Ground-state conditions that use the Hamiltonian: 6 electrons in 5 orbitals of methyl hypochlorite

Methyl hypochlorite (CH₃ClO, SMILES COCl). Bond lengths in Å: C–O 1.40; O–Cl 1.71. We keep 6 electrons in 5 localized RHF/6-31G orbitals, and freeze the other 28. Filled in the mean field: 1 = σ(C–O), 2 = σ(O–Cl), 3 = p(O). Empty: 4 = σ*(O–Cl), 5 = σ*(C–O).

H = Σ h_pq E_pq + ½ Σ (pq|rs)(E_pq E_rs − δ_qr E_ps), where E_pq = a_p†a_q + b_p†b_q, and a and b annihilate up and down electrons. Our bounds are for this finite model, defined by these rounded integrals, with h_pq = h_qp, (pq|rs) = (qp|rs) = (rs|pq) and all others zero. Repulsion integrals under 4 were replaced by their mean field. All energies are in millihartree.
h11 = −4109, h22 = −3471, h33 = −3680, h44 = −2752, h55 = −2584, h12 = −223, h14 = −61, h15 = 655, h24 = −794, h25 = −39, h45 = −40
(11|11) = 828, (11|22) = 506, (11|33) = 658, (11|44) = 483, (11|55) = 682, (22|22) = 621, (22|33) = 554, (22|44) = 565, (22|55) = 424, (33|33) = 787, (33|44) = 532, (33|55) = 543, (44|44) = 554, (44|55) = 408, (55|55) = 650
(12|12) = 37, (13|13) = 64, (14|14) = 29, (15|15) = 172, (23|23) = 30, (24|24) = 177, (25|25) = 19, (34|34) = 24, (35|35) = 25, (45|45) = 18
(11|12) = 9, (11|14) = 6, (11|15) = −117, (11|24) = 181, (11|25) = −17, (11|45) = 17, (22|12) = 45, (22|14) = 28, (22|15) = −115, (22|24) = 80, (22|25) = 14, (22|45) = 9, (33|12) = 20, (33|14) = 8, (33|15) = −177, (33|24) = 204, (33|25) = 17, (33|45) = 30, (44|12) = 31, (44|14) = 19, (44|15) = −120, (44|24) = 73, (44|25) = 17, (44|45) = 14, (55|12) = −10, (55|14) = −4, (55|15) = −26, (55|24) = 140, (55|25) = −19, (55|45) = 20
(12|14) = 30, (12|15) = −20, (12|24) = 7, (12|25) = −12, (12|45) = −18, (13|23) = 17, (13|34) = 10, (13|35) = −32, (14|15) = −7, (14|24) = 4, (14|25) = −14, (14|45) = −19, (15|24) = −75, (15|25) = −22, (15|45) = −12, (23|34) = 24, (23|35) = −4, (24|45) = 17, (25|45) = 15

We want to raise a lower bound on the energy E of the lowest singlet by using that it is an eigenstate, and not just any state. The variational 2-RDM (two-electron reduced density matrix) lower bound, or bootstrap, is a semidefinite program. Its unknowns are the one- and two-body moments (expectation values), and it minimizes ⟨H⟩ under conditions that the true state meets. The moments that it finds, the minimizer, need not be those of any state. They can be taken real, and averaged over spin rotations and the changes of orbitals' signs that leave H unchanged. They obey the sum rules ⟨N⟩ = 6, ⟨E_pq N⟩ = 6⟨E_pq⟩ and ⟨S²⟩ = 0, with ⟨b_p†a_q S₊⟩ = 0 since S₊ = Σ a_p†b_p annihilates a singlet. The usual conditions are ⟨O†O⟩ ≥ 0 for every O that removes two electrons (the P condition), adds two (Q) or moves one (G), and each splits into a singlet and a triplet block by the spin of O. We first tried the removal, attachment and spin-flip conditions below on top of P, Q and G, with thresholds just under the exact ones, but together they closed under 1% of the gap. So, to give them more to do, we start with Q alone. At each step we try further conditions, going on to larger ones, up to a limit, if none gains much. We shortlist them by their results, and from that list keep the cheapest that gains at least two thirds as much as the best.

For orbital 1, say, α1 = a1†a1, β1 = b1†b1, α1′ = 1 − α1, n1 = E11, m1 = 2 − n1, S1 is its spin, and z1, s1 and d1 project on zero, single and double occupation. A configuration lists the number of electrons in each orbital. The upper bound comes from a trial state, here the lowest singlet eigenvector, at −13721.635. Its main configurations, with their weights rounded down, are 22200 97.0%, 20220 1.8%, 02202 0.57%, 11211 0.31%, 22020 0.06%, 11202 0.04%. Numbers are computed in floating point unless they are called proved. Proved bounds are rounded outwards. Unproved energies and gains can be off by 1 in their last digit, as we round them so that they add up. Working uses the printed numbers, an expectation value given without working uses the unrounded moments, and a 0 may be a small number rounded.

If O takes the state into sectors whose energies are all at least E + Δ, then ⟨O†[H, O]⟩ ≥ Δ⟨O†O⟩. With O a combination of single annihilators (removal) or creators (attachment), this is a matrix condition on the two-body moments, as in the extended Koopmans theorem. For spin flips, O is a combination of the a_p†b_q, and we add the same inequality for O†, which cancels the three-body terms.

We need proved thresholds Δ. The trial state proves E ≤ −13721.635, and P, Q and G prove these bounds on the neighbouring sectors, all rounded outwards.
Removing an electron gives a doublet, at least −13245.290. So removal energies are at least −13245.290 − (−13721.635) ≥ 476.
Adding an electron gives a doublet, at least −13561.678. So attachment energies are at least −13561.678 − (−13721.635) ≥ 159.
Flipping a spin gives a triplet, at least −13523.952. So spin-flip energies are at least −13523.952 − (−13721.635) ≥ 197.

Step 1. Q alone gives −14116.087, which leaves a gap of 394.452. We show a few of the moments, rounded, in units of 10⁻³. We mostly pick ones that differ a lot from the trial state's, or that a test below depends on.
moment | meaning | trial state | minimizer
d4 | σ*(O–Cl) doubly occupied | 20 | −948
d5 | σ*(C–O) doubly occupied | 7 | −957
n4n5 | electrons in σ*(O–Cl) times electrons in σ*(C–O) | 4 | 1989
S4·S5 | spin correlation of σ*(O–Cl) and σ*(C–O) | −1 | −1449
E42 | an electron from σ(O–Cl) to σ*(O–Cl) | −2 | 165
E51 | an electron from σ(C–O) to σ*(C–O) | 14 | −94
E51E42 | electrons from σ(C–O) to σ*(C–O) and from σ(O–Cl) to σ*(O–Cl) | 105 | 691
Against the trial state, the minimizer changes the terms of H that move no electrons by −321.13. Among the others, it saves most on moving two electrons from σ(C–O) and σ(O–Cl) to σ*(O–Cl) and σ*(C–O) (−88.02).
With K = n4 + n5 electrons excited, ⟨K(K − 1)⟩/⟨K⟩ would be 1 for double excitations alone. It is 1.02 in the trial state and 1.98 in the minimizer, whose excitations come in larger bunches.

The largest Δ at which each condition holds in the trial state is 571 for removal, 169 for attachment and 210 for spin flips, and in the minimizer 471, 269 and −20. That leaves out the eigenvectors of the right-hand side's matrix with eigenvalues under 0.0001.

At each step we search separately for broken removal, attachment and spin-flip inequalities, and reserve up to two numbered tests for them in this step, and up to one in each later step, even if other kinds of test promise more. To find the other numbered tests, we scan thousands of simple inequalities at the minimizer, and pick a few that it breaks, favouring short ones with a large estimated gain. For contrast, we sometimes add one that it meets.

(1) This tests the energy of flipping a spin in σ*(C–O), with O = a5†b5. We write out the commutator's largest terms, with the moments as plain numbers, and add the others last.
⟨[O†, [H, O]]⟩ = ⟨48 S4·S5 + 75 E51E42 + 120 E51n4 − 115 E51m2 − 40 E52E45 − 20 E42n5 − 20 E54n5 + …⟩ = 48(−1.4492) + 75(0.6913) + 120(0.1615) − 115(0.0631) − 40(−0.1598) − 20(−0.2021) − 20(−0.1732) + 1.39 ≈ 9.7
⟨O†O + OO†⟩ = ⟨n5 − 2 d5⟩ = 1.9515
With Δ = 197, ⟨[O†, [H, O]]⟩ − Δ⟨O†O + OO†⟩ = 9.7 − 197(1.9515) ≈ −374.75, which is impossible. The trial state gives 4.91.

(2) This tests the energy of removing an electron from p(O), with O = b3.
⟨O†[H, O]⟩ = ⟨563 − 384 E42 + 322 E51 + 539 m2 − 520 n4 + 626 m1 − 530.5 n5 + …⟩ = 563 − 384(0.1647) + 322(−0.0944) + 539(0.0465) − 520(0.0479) + 626(0.0384) − 530.5(0.037) + (−2.64) ≈ 471.28
⟨O†O⟩ = ⟨1 − ½ m3⟩ = 1
With Δ = 476, ⟨O†[H, O]⟩ − Δ⟨O†O⟩ = 471.28 − 476(1) = −4.72, which is impossible. The trial state gives 95.16. Mixing in 4.72/99.88 ≈ 5% of the trial state would repair it, so alone it can close at most that much of the gap.

(3) An orbital that is empty or doubly occupied acts as a spin ½ (Anderson's pseudospin), which adding a pair flips. W = ¼[(n4 − 1)(n5 − 1) + (E45² + E54²)] is a product of the pseudospins of σ*(O–Cl) and σ*(C–O). It is ¼ or −¾ if neither is singly occupied, and otherwise 0. So W ≤ ¼(1 − s5).
⟨¼(1 − s5) − W⟩ = ⟨¼ n4 + ½ d5 − ¼ n4n5 − ½ E54²⟩ = ¼(48) + ½(−957) − ¼(1989) − ½(−9) ≈ −959, which is impossible. The trial state gives 10.2.

Erdahl's T2 condition is ⟨O†O + OO†⟩ ≥ 0 for any sum O of products of a creator followed by two annihilators. The three-body terms cancel. Braces limit O to some orbitals. Doublet or quartet limits O to that spin. We can ask that a few orbitals have a positive reduced density matrix, with only the electron numbers and spins that the other orbitals can complete. Its higher moments are new unknowns, shared with any other condition on those orbitals.
A condition's cost is its number of Lagrange multipliers: one for an equation or inequality, and r(r + 1)/2 for each spin block with r rows, which makes 1000 for P, Q and G. Its least eigenvalue is that of its matrix at the current minimizer, in the moments' units, with a row for each distinct product of operators. Its gain is the rise in the bound when we add it and solve again. A density matrix has a row for each allowed state. Higher moments are chosen to make the least eigenvalue as large as possible, even where kept conditions share them.
To search for good orbitals for a type of condition, we estimate the gains of many choices, solve with up to three of the most promising, and list the best. Other candidates may just take the orbitals of a numbered test. In all we solve with 16 conditions, and list 12.
condition | cost | least eigenvalue | gain
(2) alone | 1 | – | 0.053
(1) alone | 1 | – | 210.218
density matrix of {4,5} | 15 | −487 | 293.246
removal energies ≥ 476 | 15 | – | 0.053
attachment energies ≥ 159 | 15 | – | 0.000
(3) for every choice of orbitals | 20 | – | 118.366
quartet T2 on {2,4,5} | 45 | −979 | 323.082
triplet P | 55 | 0 | 0.000
singlet P | 120 | −970 | 328.419
spin-flip energies ≥ 197 | 325 | – | 290.899
triplet G | 325 | −985 | 329.649
singlet G | 325 | −1970 | 388.786
We keep the density matrix of {4,5}, and the gap falls to 101.206.

Step 2.
moment | meaning | trial state | minimizer
m1 | holes in σ(C–O) | 16 | 73
n4 | electrons in σ*(O–Cl) | 42 | 107
E51n5 | an electron from σ(C–O) to σ*(C–O), times electrons in σ*(C–O) | −1 | −150
E41E54 | electrons from σ(C–O) to σ*(O–Cl) and from σ*(O–Cl) to σ*(C–O) | 0 | 127
E51E42 | electrons from σ(C–O) to σ*(C–O) and from σ(O–Cl) to σ*(O–Cl) | 105 | 559
⟨K(K − 1)⟩/⟨K⟩ is 1.94, against 1.02 in the trial state.

(4) This tests the amplitude for moving an electron from σ(C–O) to σ*(C–O) with the P operators u = a1b4, v = b2a5 and w = a4b5.
⟨u†u⟩ = ⟨α1β4⟩ = ⟨β4 − α1′β4⟩ = 54 − 23 = 31
⟨v†v⟩ = ⟨β2α5⟩ = ⟨α5 − β2′α5⟩ = 31 − 23 = 8
⟨w†w⟩ = ⟨α4β5⟩ = 28
⟨u†v⟩ = ⟨−a5†b2†b4a1⟩ = 0
⟨u†w⟩ = ⟨a4†b5†b4a1⟩ = 66
⟨v†w⟩ = ⟨−a4†b5†b2a5⟩ = 54
For O = u + v − w, ⟨O†O⟩ = 31 + 8 + 28 + 2(0) − 2(66) − 2(54) = −173, which is impossible. The trial state gives 37. So alone it can close at most 173/210 ≈ 82% of the gap.

(5) This tests the amplitude for moving an electron from σ(C–O) to σ*(C–O) with the G operators u = b5†a5, v = b1†a5 and w = b2†a4.
⟨u†u⟩ = ⟨α5β5′⟩ = ⟨α5 − α5β5⟩ = 31 − 21 = 10
⟨v†v⟩ = ⟨β1′α5⟩ = 26
⟨w†w⟩ = ⟨β2′α4⟩ = 40
⟨u†v⟩ = ⟨−b5†b1α5⟩ = 75
⟨u†w⟩ = ⟨−a4†b5†b2a5⟩ = 54
⟨v†w⟩ = ⟨−a5†b2†b1a4⟩ = 8
For O = 2u − v − w, ⟨O†O⟩ = 4(10) + 26 + 40 − 4(75) − 4(54) + 2(8) = −394, which is impossible. The trial state gives 25.

The stability condition is ⟨[O†, [H, O]]⟩ ≥ 0 for every combination O of the E_pq, which keeps N and S and so can't lower the energy.
We solve with 16 conditions, and list 12.
condition | cost | least eigenvalue | gain
(5) alone | 1 | – | 16.042
(4) alone | 1 | – | 15.766
quartet T2 on {1,5} | 3 | −57 | 8.191
density matrix of {1,5} | 15 | −28 | 12.190
removal energies ≥ 476 | 15 | – | 0.000
attachment energies ≥ 159 | 15 | – | 0.000
triplet P | 55 | 0 | 0.000
singlet P | 120 | −182 | 36.122
singlet G | 325 | −226 | 95.862
triplet G | 325 | −125 | 36.403
spin-flip energies ≥ 197 | 325 | – | 0.996
stability condition | 325 | – | 0.000
The last addition has cut the gain of spin-flip energies ≥ 197 from 290.899 to 0.996. We keep singlet G, and the gap falls to 5.344.

Step 3. The unit is now 10⁻⁴.
moment | meaning | trial state | minimizer
z1 | σ(C–O) empty | 61 | 99
n4n5 | electrons in σ*(O–Cl) times electrons in σ*(C–O) | 39 | 274
S1·S5 | spin correlation of σ(C–O) and σ*(C–O) | −21 | −43
S4·S5 | spin correlation of σ*(O–Cl) and σ*(C–O) | −11 | −81
E51² | a pair from σ(C–O) to σ*(C–O) | −1536 | −1942
⟨K(K − 1)⟩/⟨K⟩ is 1.52, against 1.02 in the trial state.

(6) X = β1′ + α5 − α1′ takes integer values, so X(X − 1) ≥ 0.
⟨½X(X − 1)⟩ = ⟨α1′ − α1′β1′ − α1′α5 + β1′α5⟩ = 100 − 99 − 98 + 69 = −28, which is impossible. The trial state gives 5.6.

We solve with 13 conditions, and list 9.
condition | cost | least eigenvalue | gain
removal energies ≥ 476 | 15 | – | 0.000
attachment energies ≥ 159 | 15 | – | 0.000
density matrix of {1,5} | 15 | −12 | 1.174
(6) for every choice of orbitals | 20 | – | 1.294
quartet T2 on {1,4,5} | 45 | −49 | 2.112
triplet P | 55 | 2.3 | 0.000
singlet P | 120 | −125 | 1.911
triplet G | 325 | −52 | 3.047
spin-flip energies ≥ 197 | 325 | – | 0.000
We keep quartet T2 on {1,4,5}, and the gap falls to 3.232.

Step 4.
moment | meaning | trial state | minimizer
m1n4 | holes in σ(C–O) times electrons in σ*(O–Cl) | 48 | 243
n4n5 | electrons in σ*(O–Cl) times electrons in σ*(C–O) | 39 | 248
E51² | a pair from σ(C–O) to σ*(C–O) | −1536 | −1678
E21E54 | electrons from σ(C–O) to σ(O–Cl) and from σ*(O–Cl) to σ*(C–O) | 178 | 118
E41E52 | electrons from σ(C–O) to σ*(O–Cl) and from σ(O–Cl) to σ*(C–O) | −200 | 540
Against the trial state, the minimizer changes the terms of H that move no electrons by +3.30. Among the others, it saves most on moving a pair from σ(C–O) to σ*(C–O) (−2.44), then two electrons from σ(C–O) and σ(O–Cl) to σ*(O–Cl) and σ*(C–O) (−1.37), then a pair from σ(O–Cl) to σ*(O–Cl) (−1.15).
⟨K(K − 1)⟩/⟨K⟩ is 1.68, against 1.02 in the trial state.

(7) This tests the energy of flipping a spin in σ*(O–Cl) and σ*(C–O), with O = a4†b4 + a5†b5.
⟨[O†, [H, O]]⟩ = ⟨(244/3) E51E42 + 200 E51E24 − (244/3) E41E52 + 100 E21E54 + (1376/3) S1·S5 + 472 S2·S4 + 181 E42m1 + …⟩ = (244/3)(0.1005) + 200(−0.0223) − (244/3)(0.054) + 100(0.0118) + (1376/3)(−0.002) + 472(−0.0017) + 181(0.0017) + 0.52 ≈ −0.39
⟨O†O + OO†⟩ = ⟨n4 + n5 − 2 d4 − 2 d5 + (8/3) S4·S5⟩ = 0.0035
With Δ = 197, ⟨[O†, [H, O]]⟩ − Δ⟨O†O + OO†⟩ = −0.39 − 197(0.0035) ≈ −1.08, which is impossible. The trial state gives 5.32. So alone it can close at most 1.08/6.4 ≈ 17% of the gap.

(8) This tests the amplitude for moving a pair from σ(O–Cl) to σ*(O–Cl) with the G operators u = b2†a4, v = b1†a5 and w = b4†a2.
⟨u†u⟩ = ⟨β2′α4⟩ = 198
⟨v†v⟩ = ⟨β1′α5⟩ = 75
⟨w†w⟩ = ⟨α2β4′⟩ = ⟨1 − α2′ − β4 + α2′β4⟩ = 10000 − 211 − 225 + 198 = 9762
⟨u†v⟩ = ⟨−a5†b2†b1a4⟩ = −2
⟨u†w⟩ = ⟨−a4†b4†b2a2⟩ = 1380
⟨v†w⟩ = ⟨−a5†b4†b1a2⟩ = −347
For O = 7u − 4v − w, ⟨O†O⟩ = 49(198) + 16(75) + 9762 − 56(−2) − 14(1380) + 8(−347) = −1320, which is impossible. The trial state gives 1512. So alone it can close at most 1320/2832 ≈ 47% of the gap.

We solve with 14 conditions, and list 10.
condition | cost | least eigenvalue | gain
(8) alone | 1 | – | 0.228
(7) alone | 1 | – | 0.031
removal energies ≥ 476 | 15 | – | 0.000
density matrix of {2,5} | 15 | −3.0 | 0.026
attachment energies ≥ 159 | 15 | – | 0.000
quartet T2 on {1,2,4} | 45 | −37 | 0.702
triplet P | 55 | 1.3 | 0.000
singlet P | 120 | −68 | 0.693
triplet G | 325 | −85 | 1.388
spin-flip energies ≥ 197 | 325 | – | 0.048
The last addition has raised the gain of spin-flip energies ≥ 197 from 0.000 to 0.048. We keep triplet G, and the gap falls to 1.844.

Step 5. The unit is now 10⁻⁵.
moment | meaning | trial state | minimizer
m3 | holes in p(O) | 170 | 360
n4n5 | electrons in σ*(O–Cl) times electrons in σ*(C–O) | 394 | 934
E51² | a pair from σ(C–O) to σ*(C–O) | −15359 | −15915
E53² | a pair from p(O) to σ*(C–O) | −2847 | −5578
E54² | a pair from σ*(O–Cl) to σ*(C–O) | 560 | −232
⟨K(K − 1)⟩/⟨K⟩ is 1.20, against 1.02 in the trial state.

(9) Let T = S2 + S3 + S4, the spin of σ(O–Cl), p(O) and σ*(O–Cl), and X = s2 − s3 − s4. If just 2 is singly occupied, X = 1 and a spin is left over, so T² ≥ ¾. Otherwise X ≤ 0. So T² ≥ ¾X.
⟨T² − ¾X⟩ = ⟨(3/2) s3 + (3/2) s4 + 2 S2·S3 + 2 S2·S4 + 2 S3·S4⟩ = (3/2)(7) + (3/2)(275) + 2(−3) + 2(−186) + 2(−9) = 27, so it holds. The trial state gives 81.

T1 is like T2, but for products of three annihilators.
(10) This tests the amplitude for moving two electrons from σ(C–O) and σ*(O–Cl) to σ(O–Cl) and σ*(C–O) with the T1 operators u = a2b4a5, v = a1a5b5, w = a1a4b4 and x = a1a3b3, writing (u,v) for ⟨u†v + vu†⟩.
(u,u) = ⟨α2β4α5 + α2′β4′α5′⟩ = ⟨α2′ − α2′β4 − α2′α5 + β4α5⟩ = 2123 − 1977 − 198 + 258 = 206
(v,v) = ⟨α1α5β5 + α1′α5′β5′⟩ = ⟨α1′ − α1′α5 − α1′β5 + α5β5⟩ = 841 − 832 − 690 + 743 = 62
(w,w) = ⟨α1α4β4 + α1′α4′β4′⟩ = ⟨α1′ − α1′α4 − α1′β4 + α4β4⟩ = 841 − 206 − 248 + 2100 = 2487
(x,x) = ⟨α1α3β3 + α1′α3′β3′⟩ = ⟨1 − α1′ − α3′ − β3′ + α1′α3′ + α1′β3′ + α3′β3′⟩ = 100000 − 841 − 180 − 180 + 33 + 23 + 177 = 99032
(u,v) = ⟨−a1†b5†b4a2⟩ = −123
(u,w) = ⟨−a2†a5†a4a1⟩ = −743
(u,x) = 0
(v,w) = ⟨a5†b5†b4a4⟩ = −116
(v,x) = ⟨a5†b5†b3a3⟩ = −2789
(w,x) = ⟨a4†b4†b3a3⟩ = −3078
For O = 20u + 19v + 7w + x, (O,O) = 400(206) + 361(62) + 49(2487) + 99032 + 760(−123) + 280(−743) + 40(0) + 266(−116) + 38(−2789) + 14(−3078) = −155773, which is impossible. The trial state gives 85504.

T2′ extends T2 by letting each of its two squares add its own single annihilators, on any of the same orbitals, to O. Three sets in braces give the orbitals for each of O's three factors.
We solve with 24 conditions, and list 12. From a long list like this one we also drop some at random, but never the best of all.
condition | cost | least eigenvalue | gain
quartet T2 on {3,4} | 3 | −2.5 | 0.002
(10) with any coefficients | 10 | −201 | 0.354
removal energies ≥ 476 | 15 | – | 0.000
attachment energies ≥ 159 | 15 | – | 0.000
T1 on {1,3,5} | 37 | −22 | 0.024
quartet T2 on {1,2,4} | 45 | −46 | 0.105
triplet P | 55 | 44 | 0.000
T2′ on {1,3} | 81 | −19 | 0.016
density matrix of {1,2,5} | 91 | −7.5 | 0.470
singlet P | 120 | −564 | 0.493
quartet T2 on {1,2,5}†{1,4,5}{2,4,5} | 171 | −143 | 1.097
spin-flip energies ≥ 197 | 325 | – | 0.000
We keep quartet T2 on {1,2,5}†{1,4,5}{2,4,5}, and the gap falls to 0.747.

How much does the threshold matter? The least spin-flip energy, from the sectors' lowest eigenvalues, is 204.8. We impose the spin-flip condition with several thresholds, valid or not.
Δ | bound at the start | with our other additions
−3 | −14054.783 | −13722.382
197 | −13825.188 | −13722.375
215 | −13823.004 | −13722.327
230 | −13820.859 | −13719.718
310 | over 100 above the trial state | over 100 above the trial state
From Δ = 230 on, a result lies above the trial state's −13721.635. So a threshold that is only guessed can give a false bound.

Our five additions cost 881. Leaving out each addition in turn would lose 0.000, 10.890, 0.243, 0.199 and 1.097. So the density matrix of {4,5} could now be dropped. For comparison, P, Q and G leave 1.391 alone, or 0.005 with all of T2′.

For the conditions that we kept, the Lagrange multipliers write H as a constant plus terms with nonnegative expectation values (a sum-of-squares certificate, too long to print). Rounding them and the trial state, checking in exact arithmetic and rounding the result outwards proves −13722.382 ≤ E ≤ −13721.635.
Evaluating the certificate in the trial state shows where the remaining gap is, rounded so as to add up: 0.204 in Q, 0.235 in singlet G, 0.223 in quartet T2 on {1,4,5}, 0.029 in triplet G and 0.056 in quartet T2 on {1,2,5}†{1,4,5}{2,4,5}. The other condition has under 0.001.